Temple and Schur bounds for V₆ as a ring of 6

All 6 sites are V⁴⁺ (s = 1/2). H = Σ J Sᵢ·Sⱼ over 6 bonds (model values, cm⁻¹):
J = 130 on 5–6
J = 100 on 1–2, 1–6, 2–3, 3–4, 4–5
Bound E(S), the lowest energy of total spin S, and find the ground state's spin.

Bounds are rounded outwards (lower ones down, upper ones up), and the squared elements w and the terms of Schur's sum are rounded up. Errors and differences come from the printed numbers.

With S(…) summing spins, H is H₀ = 100 S(1,5)·S₆ + 100 S(2,4)·S₃ plus V = 100 S₁·S₂ + 100 S₄·S₅ + 30 S₅·S₆. If S(1,5), S(1,5,6), S(2,4) and S(2,3,4) have spins a, b, c and d, H₀ has Kambe's levels ε = −50 a(a+1) + 50 b(b+1) − 50 c(c+1) + 50 d(d+1) − 75. Piece by piece,
  30 S₅·S(4,6) ≥ −30×(1/2)×(1 + 1) = −30
  100 S₁·S₂ ≥ −100×(1/2)×(1/2 + 1) = −75
  70 S₄·S₅ ≥ −70×(1/2)×(1/2 + 1) = −52.5
Pairs in several pieces get their full J: 70 + 30 = 100 on 4–5. So V ≥ −30 − 75 − 52.5 = −157.5.

By Weyl, a sector's nth level is at least its nth ε − 157.5; ρ is this bound for n = 2. Its first Kambe state has ⟨H⟩ = η ≥ E, where each bond of V adds J × projection factors × the dot product of the groups it joins. V's squared elements w to other states follow from 6j symbols, and only nonzero ones are listed. Temple gives E ≥ η − Σw/(ρ − η) if η < ρ. The Schur complement gives E ≥ L if L < ρ and Σ w/(ε − 157.5 − L) ≤ η − L.

S = 0, 5 multiplets: (a, b, c, d) = (1, 1/2, 1, 1/2) at ε = −200, (0, 1/2, 1, 1/2) at −100, (1, 1/2, 0, 1/2) at −100, (0, 1/2, 0, 1/2) at 0, …
  η = −200 + 100×(2/3)×(2/3)×(−3/4) + 100×(2/3)×(2/3)×(−3/4) + 30×(1/2)×(−1) = −845/3, between −281.67 and −281.66, and ρ = −257.5.
  To (0, 1/2, 1, 1/2) at −100: w = (2×100 − 2×100 + 3×30)²×1/48 = 168.75
  To (0, 1/2, 0, 1/2) at 0: w = (100 + 100)²×1/16 = 2500
  To (1, 3/2, 1, 3/2) at 100: w = (100 + 100)²×1/72 < 555.6
  Temple: E ≥ −281.67 − 3224.35/24.16 ≥ −415.2, worse than Weyl's −357.5.
  Schur: L = −304.6 works, as 168.75/47.1 + 2500/147.1 + 555.6/247.1 ≤ 3.59 + 17 + 2.25 = 22.84 ≤ 22.93.

S = 1, 9 multiplets: (a, b, c, d) = (1, 1/2, 1, 1/2) at ε = −200, (0, 1/2, 1, 1/2) at −100, (1, 1/2, 0, 1/2) at −100, (1, 1/2, 1, 3/2) at −50, …
  η = −200 + 100×(2/3)×(2/3)×(1/4) + 100×(2/3)×(2/3)×(1/4) + 30×(1/2)×(−1) = −1735/9, between −192.78 and −192.77, and ρ = −257.5.
  To (0, 1/2, 1, 1/2) at −100: w = (2×100 − 2×100 − 9×30)²×1/432 = 168.75
  To (1, 1/2, 1, 3/2) at −50: w = (100 + 100)²×2/81 < 987.7
  To (1, 3/2, 1, 1/2) at −50: w = (100 + 100)²×2/81 < 987.7
  To (0, 1/2, 0, 1/2) at 0: w = (100 + 100)²×1/144 < 277.8
  To (1, 3/2, 1, 3/2) at 100: w = (100 + 100)²×5/648 < 308.7
  Temple fails, as η ≥ ρ.
  Schur: L = −263.1 works, as 168.75/5.6 + 987.7/55.6 + 987.7/55.6 + 277.8/105.6 + 308.7/205.6 ≤ 30.14 + 17.77 + 17.77 + 2.64 + 1.51 = 69.83 ≤ 70.32.

S = 2, 5 multiplets: (a, b, c, d) = (1, 1/2, 1, 3/2) at ε = −50, (1, 3/2, 1, 1/2) at −50, (0, 1/2, 1, 3/2) at 50, (1, 3/2, 0, 1/2) at 50, …
  η = −50 + 100×(2/3)×(1/3)×(3/4) + 100×(1/3)×(2/3)×(3/4) + 30×(1/2)×(−1) = −95/3, between −31.67 and −31.66. The lowest ε is degenerate, so Weyl's E ≥ −207.5 stands.

Diagonalization certifies −295.38 ≤ E(0) ≤ −295.37. Errors from that upper end, relative to η − E ≈ −281.66 + 295.37 = 13.71, with Schur and Ritz keeping the lowest Kambe states exactly:
  Weyl: ≥ −357.5 (453%)
  Temple: ≥ −415.2 (874%)
  1 state: ≥ −304.6 (67%), ≤ −281.66 (100%)
  3 states: ≥ −302.4 (51%), ≤ −282.6 (93%)
  4 states: ≥ −296.9 (11%), ≤ −291.3 (30%)
Second-order perturbation theory, −281.66 − 168.75/100 − 2500/200 − 555.6/300 ≈ −297.7, is too low by 17% of η − E.

For other spins Weyl gives E(3) ≥ −57.5 from (1, 3/2, 1, 3/2). So S = 0 is lowest, by between −263.1 + 295.37 = 32.27 and −192.77 + 295.38 = 102.61 cm⁻¹.